Partition function of an Ising spin glass on a 3×4 patch of the triangular lattice

Spins σ = ±1 on sites a to l have H = −ΣJσσ′ over 23 bonds.
J = 1: af, bc, bf, bg, cd, cg, ch, dh, ef, ei, ej, fg, fj, fk, gh, gl, ij, jk, kl
J = −1: ab, ae, gk, hl
Bound ln Z at kT = 2.

Bounds are rounded outwards (lower ones down, upper ones up), and the gaps between them come from the printed numbers.

As a trial state, keep only the tree ae, bf, bg, cd, cg, ch, ej, fj, ij, jk, kl. Correlations multiply along it, with t = tanh(1/2) = 0.4621, so the other bonds' J⟨σσ⟩ are: ab via ejf, t⁴; af via ej, −t³; bc via g, t²; dh via c, t²; ef via j, t²; ei via j, t²; fg via b, t²; fk via j, t²; gh via c, t²; gk via bfj, −t⁴; gl via bfjk, t⁵; hl via cgbfjk, −t⁷. Gibbs–Bogoliubov adds (7t² − t³ + t⁵ − t⁷)/T to 12 ln 2 + 11 ln cosh(1/2), so ln Z ≥ 10.345. Retuning the tree's correlations gives 10.962, with cg moving most, to 0.85.

If a random tree contains each bond with probability ρ, then H is the mean of tree models with couplings J/ρ, and convexity bounds ln Z from above. With the three trees
ab, bc, bf, dh, ef, ei, ej, fk, gh, gk, kl
ae, af, bg, cd, ch, ej, fg, fk, gl, hl, ij
ae, bg, cd, cg, ei, fj, gh, hl, ij, jk, kl
equally likely, ln Z ≤ 12 ln 2 + (13/3) ln cosh(3/2) + (20/3) ln cosh(3/4) ≤ 13.747. Over all 76,987 spanning trees, ρ is the effective resistance: it runs from 179/461 on fg to about 0.61 on cd. The unrounded values give 13.533.

Any n sites can hold Σρ ≤ n − 1, and within that limit the best ρ evens out |J|/ρ. Taking the densest part each time, and then contracting it, gives the bonds among a, b, c, e, f, g, h, j, k, l, with Σ|J| = 19 for nine tree bonds; then cd, dh, ei, ij, with Σ|J| = 4 for two tree bonds. So ln Z ≤ 12 ln 2 + 9 ln cosh(19/18) + 2 ln cosh(1) ≤ 13.476, whatever the signs.

Splitting Z by the relative signs of some spins merges them into one, which feels the sum of their fields. Each line bounds one branch's ln Z with its own best ρ, after any constant ΣJσσ′/T among the merged spins.
a = f: field g + j + k; 1/2 + 11 ln 2 + 8 ln cosh(15/16) + 2 ln cosh(3/4) ≤ 11.738
a = −f: field −2b − 2e − g − j − k; −1/2 + 11 ln 2 + 8 ln cosh(9/8) + 2 ln cosh(1) ≤ 12.249
a = f = k: field 2j + l; 1 + 10 ln 2 + ln cosh(1) + 5 ln cosh(9/10) + 2 ln cosh(3/4) + ln cosh(1/2) ≤ 10.8011
a = f = −k: field 2g − l; 10 ln 2 + 6 ln cosh(1) + 2 ln cosh(3/4) ≤ 10.0507
a = −f = k: field −2b − 2e − 2g + l; −1 + 10 ln 2 + 2 ln cosh(5/4) + 3 ln cosh(7/6) + 2 ln cosh(1) + 2 ln cosh(3/4) ≤ 10.2853
a = −f = −k: field −2b − 2e − 2j − l; 10 ln 2 + 2 ln cosh(5/4) + 7 ln cosh(1) ≤ 11.2395
a = f = k = g: field b + c + h + 2j + 2l; 1 + 9 ln 2 + 6 ln cosh(1) + 2 ln cosh(3/4) ≤ 10.3576
a = f = k = −g: field −b − c − h + 2j; 1 + 9 ln 2 + ln cosh(1) + 4 ln cosh(7/8) + 2 ln cosh(3/4) + ln cosh(1/2) ≤ 9.6771
a = f = −k = g: field b + c + h; 1 + 9 ln 2 + 4 ln cosh(7/8) + 2 ln cosh(3/4) + ln cosh(1/2) ≤ 9.2433
a = f = −k = −g: field −b − c − h − 2l; −1 + 9 ln 2 + 5 ln cosh(1) + 2 ln cosh(3/4) ≤ 7.9238
a = −f = k = g: field −b + c − 2e + h + 2l; −2 + 9 ln 2 + 6 ln cosh(1) + 2 ln cosh(3/4) ≤ 7.3576
a = −f = k = −g: field −3b − c − 2e − h; 9 ln 2 + ln cosh(3/2) + 4 ln cosh(1) + 2 ln cosh(3/4) + ln cosh(1/2) ≤ 9.4656
a = −f = −k = g: field −b + c − 2e + h − 2j; 9 ln 2 + 2 ln cosh(5/4) + ln cosh(1) + 4 ln cosh(7/8) + ln cosh(1/2) ≤ 9.4321
a = −f = −k = −g: field −3b − c − 2e − h − 2j − 2l; 9 ln 2 + ln cosh(3/2) + 2 ln cosh(5/4) + 3 ln cosh(7/6) + 2 ln cosh(1) ≤ 10.9311
The table sums Z over these branches and those of further splits, giving each its own retuned tree for the lower bound. The spins are picked greedily for the upper bound, in an untimed search. Gaps are relative to ln Z − 12 ln 2, which by enumeration is 2.979.
spins merged | ln Z ≥ | ln Z ≤ | gap | time
af | 11.022 | 12.719 | 57% | 0.1 s
afk | 11.103 | 12.088 | 33% | 0.1 s
afkg | 11.160 | 11.874 | 24% | 0.3 s
afkgh | 11.216 | 11.488 | 9.1% | 0.4 s
afkghc | 11.254 | 11.366 | 3.8% | 0.7 s
afkghcj | 11.264 | 11.350 | 2.9% | 1 s
afkghcje | 11.296 | 11.297 | 0.034% | 0.2 s

Of twelve rings of 3 bonds, abf, aef, fgk, ghl and gkl are frustrated; of 13 rings of 4 bonds, abgf, aejf, bfkg, cglh and fgkj are frustrated. Enumeration gives the levels −17 (×2), −15 (×8), −13 (×24), −11 (×56), … and ln Z = 11.297. Bethe's choice ρ = 1 gives 11.080, which the bounds already show to be too low. At other temperatures, without branching, ln Z is bounded as follows.
T | tree ≥ | exact | reweighted ≤
8 | 8.42 | 8.50 | 8.69
4 | 8.81 | 9.07 | 9.76
1 | 18.23 | 18.31 | 23.87
1/2 | 34.76 | 34.77 | 46.70